Bounds on the spread of a π₁ hole in hydantoin

Hydantoin, C₃H₄N₂O₂, has the SMILES O=C1CNC(=O)N1, whose order numbers its heavy atoms. Its heavy atoms are held planar, with these (x, y, z) in Å and their images under x → −x: O1 (0, 0.94, 2.23), C2 (0, 0.52, 1.10), C3 (0, −0.95, 0.65), N4 (0, −0.84, −0.80), C5 (0, 0.46, −1.24), O6 (0, 0.87, −2.38), N7 (0, 1.25, −0.07), H on C3 (−0.89, −1.46, 1.04). The other hydrogens lie on the outer bisectors, with N–H = 1.01 Å. π means odd in x. Ĥ is the Coulomb Hamiltonian of 10 π electrons (42 more are frozen) in 8 orbitals: π₁² π₂² π₃² π₄² π₅² of Hartree–Fock (RHF) in cc-pVDZ, and the 3 virtual π combinations closest to the STO-3G space. Its rounded integrals define a finite-basis problem, not the continuum one. Energies are in eV, with totals counted from E(RHF) = −374.636 Eh. The Fock levels are π₁ −18.83 (27% on C3), π₂ −16.03, π₃ −15.29 (37% on O1), π₄ −11.85 (45% on N7), π₅ −11.33 (60% on N4), π₆ 6.03 (42% on C2), π₇ 8.61 (42% on C5) and π₈ 16.82 (47% each on C3 and H). Percentages are uncertified weights of orbitals on atoms (all H together) and, below, of vectors in excitations i → a of the RHF determinant (only the largest are listed).

ψ is the lowest of 1176 ¹A′ states (in Cs). An electron is suddenly removed from π₁. Bound the probability F(t) that the ion is left less than t above ψ, from k Lanczos steps on the normalized hole state. Their diagonal and off-diagonal elements a_k and b_k are fixed by its first 2k energy moments (ψ comes from an untimed, verified diagonalization). Bounds are rounded outwards. Widths are taken from the printed bounds; other table entries, intermediate steps and diagnostics use unrounded values.

The π₁ spin orbital has occupation 0.9947, and its hole spreads over 2352 ²A″ states with mean a₁ = 18.805, against Koopmans' 18.83. The variance, b₁² = 3.365², is 12% π₄² → π₇, 8.1% π₅² → π₇ and 7.9% π₁ π₂ → π₈. By Cantelli, F(15) ≤ 3.365²/(3.365² + 3.805²) < 0.440 and F(27) ≥ 8.195²/(3.365² + 8.195²) ≈ 0.855.

With a₂ = 31.138 and b₂ = 8.760, the orthonormal polynomials at t = 21 are p₁ = 2.195/3.365 = 0.6523 and p₂ = (−10.138×0.6523 − 3.365)/8.760 = −1.1390. So a line at 21 can hold at most 1/(1 + 0.6523² + 1.1390²) ≈ 0.368. It does so when the Lanczos matrix is extended to 3×3 with the diagonal element 21 − 8.760×0.6523/(−1.1390) ≈ 26.0, which gives the rounded weights 0.6132 at 16.9, 0.3673 at 21 and 0.0196 at 38.1. By the Chebyshev–Markov–Stieltjes inequalities, its weight below t, without and with that line, encloses the true one: F(21) is in [0.613, 0.981]. No gap is needed.

The chain goes on with (a, b) = (36.0, 12.0), (41.0, 16.6), …, and 32 steps take 81 ms. The table bounds F(t), and its last row the most that any cell of a fine partition of the energy axis can hold:
t | k = 1 | k = 2 | k = 4 | k = 8 | k = 16 | k = 32
15 | [0, 0.440] | [0, 0.194] | [0, 0.070] | [0, 0.056] | [0, 0.040] | [0.006, 0.033]
17 | [0, 0.777] | [0, 0.659] | [0, 0.592] | [0.001, 0.508] | [0.018, 0.319] | [0.029, 0.085]
18 | [0, 0.947] | [0, 0.946] | [0.052, 0.901] | [0.086, 0.883] | [0.183, 0.852] | [0.579, 0.783]
19 | [0.003, 1] | [0.152, 0.973] | [0.385, 0.933] | [0.491, 0.912] | [0.660, 0.878] | [0.733, 0.826]
20 | [0.111, 1] | [0.428, 0.978] | [0.590, 0.951] | [0.682, 0.928] | [0.765, 0.900] | [0.780, 0.893]
21 | [0.298, 1] | [0.613, 0.981] | [0.694, 0.964] | [0.764, 0.942] | [0.808, 0.922] | [0.855, 0.902]
23 | [0.608, 1] | [0.783, 0.987] | [0.801, 0.981] | [0.841, 0.966] | [0.870, 0.949] | [0.888, 0.930]
27 | [0.855, 1] | [0.888, 0.997] | [0.910, 0.992] | [0.924, 0.987] | [0.938, 0.982] | [0.952, 0.974]
any one line | ≤ 1 | ≤ 0.96 | ≤ 0.88 | ≤ 0.84 | ≤ 0.78 | ≤ 0.73

Diagonalization (uncertified) finds the main lines 0.058 at 17.34 (27% π₃ π₅ → π₆), 0.63 at 17.59 (59% π₁ hole), 0.064 at 18.49 (20% π₄ π₅ → π₆) and 0.091 at 19.93 (34% π₄ π₅ → π₆). The widest interval left, at t = 18, is 0.41 eV from the line at 17.59. By k = 32, at least 27% of the π₁ hole is provably outside its strongest line.

For each hole, the same bounds on F at a window's two ends bound the weight in it:
hole | occupation | a₁ | b₁ | k | heaviest Ritz line | window | weight in it
π₁ | 0.995 | 18.80 | 3.37 | 32 | 0.718 at 17.59 | 16 to 20 | [0.742, 0.865]
π₂ | 0.992 | 16.14 | 3.53 | 32 | 0.814 at 14.85 | 13 to 17 | [0.814, 0.826]
π₃ | 0.985 | 15.65 | 4.14 | 32 | 0.789 at 13.79 | 12 to 16 | [0.789, 0.791]
π₄ | 0.988 | 12.07 | 4.93 | 32 | 0.907 at 10.61 | 9 to 13 | [0.908, 0.909]
π₅ | 0.994 | 11.34 | 4.28 | 32 | 0.935 at 10.32 | 8 to 12 | [0.937, 0.938]